The lowest [3,1]P° level of four electrons on a many-valley donor of charge 26, by a homotopy in the repulsion

In an isotropic effective-mass model, four electrons with spin and valley labels are bound to a fixed charge Z = 26. In the continuum and in effective hartree, H = Σᵢ(pᵢ²/2 − 26/rᵢ) + Σᵢ<ⱼ 1/rᵢⱼ. The sector [3,1]P° has an orbital function of Young symmetry [3,1] (three electrons can share an orbital, but not four), L = 1 and odd parity, with multiplets at E₁ ≤ E₂ ≤ …. Enclose E₁, starting from the fact that E₄ and the levels below it are at least what they would be without repulsion.

Bounds on energies are rounded outwards (lower ones down, upper ones up). Gaps and distances come from the printed numbers.

In lengths 1/Z, H/Z² = H₀ + λV, where H₀ is hydrogenic, V is the repulsion and λ = 1/Z. As V ≥ 0, each level eₖ(λ) rises with λ, so a lower bound proved at one λ holds at all larger ones. Near λ = 0:
k | configuration | eₖ(0) | slope
1 | 1s³2p | −13/8 ≥ −1.62500 | 2.5863
2 | 1s³3p | −14/9 ≥ −1.55556 | 2.1969
3 | 1s³4p | −49/32 ≥ −1.53125 | 2.0577
4 | 1s³5p | −38/25 ≥ −1.52000 | 1.9925

Temple's inequality needs a lower bound on e₂ above the trial energy. To first order, e₁ passes e₂(0) at Z = 2.5863/0.06944 = 37.2. So we start higher, from ρ = e₄(0), and raise λ, if there's room, until the level beneath has nearly reached ρ. The Lehmann–Goerisch method, in ball arithmetic, then bounds all levels under ρ from below, and the best bound so far on the top one is the next ρ. The trial functions are sums of Gaussians exp(−Σ aᵢⱼ rᵢ·rⱼ) times one component of a vector u, with u linear in the rᵢ, projected on [3,1]P°.

1. λ = 0.00477, with ρ = −1.52000 ≤ e₄. First order would put e₃ at −1.5214. With 320 Gaussians (400 s) the Ritz values are −1.61270, −1.54510 and −1.52145, and the lower bounds −1.61272, −1.54514 and −1.52224. The top Ritz value is 0.00145 below ρ, and the new bound on e₃ is 0.00079 below that.
2. λ = 0.0147, with ρ = −1.52224 ≤ e₃. First order would put e₂ at −1.5233. With 280 Gaussians (300 s) the Ritz values are −1.58734 and −1.52352, and the lower bounds −1.58736 and −1.52425. The top Ritz value is 0.00128 below ρ, and the new bound on e₂ is 0.00073 below that.

So E₂ ≥ −1.52425Z² for every Z ≤ 68.0. The chain has kept 88% of the distance from e₂(0) to e₄(0). With this ρ, one vector of 240 Gaussians, reoptimized for each Z, gives the following, where gaps are relative to the upper bound's rise above e₁(0).
Z | e₁ ≤ | distance below ρ | e₁ ≥ | gap
25 | −1.524268 | 0.000018 | −1.553231 | 29%
26 | −1.528042 | 0.003792 | −1.528215 | 0.18%
27 | −1.531542 | 0.007292 | −1.531620 | 0.083%
29 | −1.537837 | 0.013587 | −1.537877 | 0.046%

For Z = 26, multiplying by 676 gives −1033.074 ≤ E₁ ≤ −1032.956 and E₂ − E₁ ≥ 2.5. The bare e₂(0) would have been 0.028 too low. No such chain can start above H₀'s continuum, which is no higher than −3/2 in this sector. To first order e₁ gets there at Z = 21.